Order of two Bloch levels at Γ in a hexagonal lattice with plane group p3m1

A particle in the infinite continuum has H = −∇² + V, with

V = −0.1 C₁ + 0.05 C₂ + 0.05 C₃
C₁ = cos x + cos y + cos(x − y)
C₂ = cos 2x + cos 2y + cos(2x − 2y)
C₃ = sin 2x − sin 2y − sin(2x − 2y)

The coordinates are the phases bᵢ·r of the cell's reciprocal basis, so ∇² = ∂x² + ∂x∂y + ∂y², with energies in units of ħ²b₁²/2m. Reciprocal vectors G = (h, j) have integer entries, and |G|² = h² + hj + j².

At Bloch vector k = (0, 0), sector A is odd under (x, y) → (−x + y, y) and (−y, −x). Sector B is even under (−x + y, y) and (−y, −x). Bound their lowest levels, E_A and E_B, and Δ = E_B − E_A.

Bounds and percentage ranges are rounded outwards (lower limits down, upper ones up). Percentages, and bounds on Δ for this V, come from the printed numbers.

Term by term V ≥ −(0.1×3 + 0.05×3 + 0.05×3) = −0.6, and subdividing the cell proves V ≥ v = −0.293.

Sector A has symmetrized waves of kinetic energy 3, 7, 7, …, of which ten are needed.

function | kinetic energy t | mean square
f₁ = sin(2x − y) − sin(x − 2y) − sin(x + y) | 3 | 3/2
f₂ = cos(3x − 2y) − cos(3x − y) − cos(2x − 3y) + cos(2x + y) + cos(x − 3y) − cos(x + 2y) | 7 | 3
f₃ = sin(3x − 2y) + sin(3x − y) − sin(2x − 3y) − sin(2x + y) − sin(x − 3y) − sin(x + 2y) | 7 | 3
f₄ = sin(4x − 2y) − sin(2x − 4y) − sin(2x + 2y) | 12 | 3/2
f₅ = cos(4x − 3y) − cos(4x − y) − cos(3x − 4y) + cos(3x + y) + cos(x − 4y) − cos(x + 3y) | 13 | 3
f₆ = sin(4x − 3y) + sin(4x − y) − sin(3x − 4y) − sin(3x + y) − sin(x − 4y) − sin(x + 3y) | 13 | 3
f₇ = cos(5x − 3y) − cos(5x − 2y) − cos(3x − 5y) + cos(3x + 2y) + cos(2x − 5y) − cos(2x + 3y) | 19 | 3
f₈ = sin(5x − 3y) + sin(5x − 2y) − sin(3x − 5y) − sin(3x + 2y) − sin(2x − 5y) − sin(2x + 3y) | 19 | 3
f₉ = cos(5x − 4y) − cos(5x − y) − cos(4x − 5y) + cos(4x + y) + cos(x − 5y) − cos(x + 4y) | 21 | 3
f₁₀ = sin(5x − 4y) + sin(5x − y) − sin(4x − 5y) − sin(4x + y) − sin(x − 5y) − sin(x + 4y) | 21 | 3

C₁f₁ = (1/2) f₃
C₂f₁ = −(1/2) f₃ + (1/2) f₆
C₃f₁ = (1/2) f₂ + (1/2) f₅
Vf₁ = 0.025 f₂ − 0.075 f₃ + 0.025 f₅ + 0.025 f₆
C₁f₃ = f₁ + (1/2) f₃ + f₄ + (1/2) f₆
C₂f₃ = −f₁ − (1/2) f₆ + (1/2) f₈ + (1/2) f₁₀
C₃f₃ = (1/2) f₅ + (1/2) f₇ + (1/2) f₉
Vf₃ = −0.15 f₁ − 0.05 f₃ − 0.1 f₄ + 0.025 f₅ − 0.075 f₆ + 0.025 f₇ + 0.025 f₈ + 0.025 f₉ + 0.025 f₁₀

So f₁ has energy θ = 3, and squared couplings (after normalization) w₂ = 0.025²×2 = 0.00125, w₃ = 0.075²×2 = 0.01125, w₅ = 0.025²×2 = 0.00125 and w₆ = 0.025²×2 = 0.00125. Orthogonal to f₁ and f₃, H ≥ t + v ≥ 7 − 0.293 = 6.707. So E = 2.9965 is a lower bound if the Schur complement of H − E on f₁ and f₃ is nonnegative. Each other function lowers that by at most the product of its couplings over t + v − E, which leaves 3/2 × [[a, b], [b, c]], with
a = 0.0035 − 0.00125/3.7105 − 0.0025/9.7105 ≥ 0.0029
c = 7.907 − 0.01/8.7105 − 0.0125/9.7105 − 0.0025/15.7105 − 0.0025/17.7105 ≥ 7.90426
|b| = |−0.15 + 0.0025/9.7105| ≤ 0.14975
As a > 0 and ac ≥ b², E_A ≥ 2.9965. From above, f₁ + u f₃ has energy (3 − 0.3 u + 13.9 u²)/(1 + 2 u²), and u = 0.019 gives E_A ≤ 2.9972.

Sector B starts at t = 0, 1, 1, …, of which ten are needed.

function | t | mean square
g₁ = 1 | 0 | 1
g₂ = cos x + cos y + cos(x − y) | 1 | 3/2
g₃ = sin x − sin y − sin(x − y) | 1 | 3/2
g₄ = cos(2x − y) + cos(x − 2y) + cos(x + y) | 3 | 3/2
g₅ = cos 2x + cos 2y + cos(2x − 2y) | 4 | 3/2
g₆ = sin 2x − sin 2y − sin(2x − 2y) | 4 | 3/2
g₇ = cos(3x − 2y) + cos(3x − y) + cos(2x − 3y) + cos(2x + y) + cos(x − 3y) + cos(x + 2y) | 7 | 3
g₈ = sin(3x − 2y) − sin(3x − y) + sin(2x − 3y) − sin(2x + y) − sin(x − 3y) + sin(x + 2y) | 7 | 3
g₉ = cos 3x + cos 3y + cos(3x − 3y) | 9 | 3/2
g₁₀ = sin 3x − sin 3y − sin(3x − 3y) | 9 | 3/2

C₁g₁ = g₂
C₂g₁ = g₅
C₃g₁ = g₆
Vg₁ = −0.1 g₂ + 0.05 g₅ + 0.05 g₆
C₁g₂ = (3/2) g₁ + g₂ + g₄ + (1/2) g₅
C₂g₂ = (1/2) g₂ + g₄ + (1/2) g₇ + (1/2) g₉
C₃g₂ = (1/2) g₃ − (1/2) g₈ + (1/2) g₁₀
Vg₂ = −0.15 g₁ − 0.075 g₂ + 0.025 g₃ − 0.05 g₄ − 0.05 g₅ + 0.025 g₇ − 0.025 g₈ + 0.025 g₉ + 0.025 g₁₀

Here θ = 0, and w₂ = 0.1²×(3/2) = 0.015, w₅ = 0.05²×(3/2) = 0.00375 and w₆ = 0.05²×(3/2) = 0.00375. Keeping g₁ and g₂, with E = −0.0178 below 1 − 0.293:
a = 0.0178 − 0.0075/3.7248 ≥ 0.01578
c = 1.4142 − 0.0009375/0.7248 − 0.00375/2.7248 − 0.00375/3.7248 − 0.00375/6.7248 − 0.001875/8.7248 ≥ 1.40975
|b| = |−0.15 + 0.00375/3.7248| ≤ 0.149
As a > 0 and ac ≥ b², E_B ≥ −0.0178. From above, g₁ + u g₂ has energy (−0.3 u + 1.3875 u²)/(1 + 1.5 u²), and u = 0.11 gives E_B ≤ −0.0159.

So far −3.015 ≤ Δ ≤ −3.0124, which already puts B lower. Now let P project on a sector's n functions of least kinetic energy, listed above or not. Ritz's upper bound ignores the rest. Schur's lower bound keeps the couplings to them, but lowers V to −0.293 among them. Aronszajn's lowers W = V + 0.293 ≥ 0 to WP(PWP)⁻¹PW, and also bounds the second level, which Temple's inequality needs.

sector | n | Ritz (upper) | Schur | Aronszajn | Temple | (upper − best lower)/splitting | time
A | 1 | 3.0000 | 2.9963 | 2.9964 | 2.9959 | 0.12% | 4 ms
A | 3 | 2.99685 | 2.99659 | 2.99659 | 2.99621 | 0.0086% | 4 ms
A | 8 | 2.99659777 | 2.99659764 | 2.99659764 | 2.99659724 | 4.3×10⁻⁶% | 4 ms
B | 1 | 0.000 | −0.023 | −0.021 | −0.032 | 0.70% | 4 ms
B | 3 | −0.0159 | −0.0178 | −0.0178 | −0.0231 | 0.063% | 4 ms
B | 8 | −0.0176475 | −0.0176515 | −0.0176515 | −0.0176842 | 0.00013% | 4 ms

Hence −3.01424927 ≤ Δ ≤ −3.01424514, and B is lower. Among all the levels at this k (uncertified), E_A is band 11 and E_B is band 1.

First-order perturbation theory gives Δ = −3. Second order gives 3 − 0.0125/4 − 0.0025/10 ≈ 2.996625 for A, which is provably too high, by 0.00090% to 0.00091% of |Δ|. For B it gives 0 − 0.015/1 − 0.0075/4 ≈ −0.016875, which is provably too high, by about 0.026% of |Δ|.

By Hellmann–Feynman, ⟨C⟩ is a level's slope in that term's amplitude. Every term has mean 0 in f₁ and g₁. The means in the converged states are uncertified, and the last column is proved.

term | mean in state A | in state B | Δ without the term
C₁ | 0.04 | 0.33 | [−3.01, −3.00]
C₂ | −0.04 | −0.02 | [−3.02, −3.01]
C₃ | −0.02 | −0.04 | [−3.02, −3.01]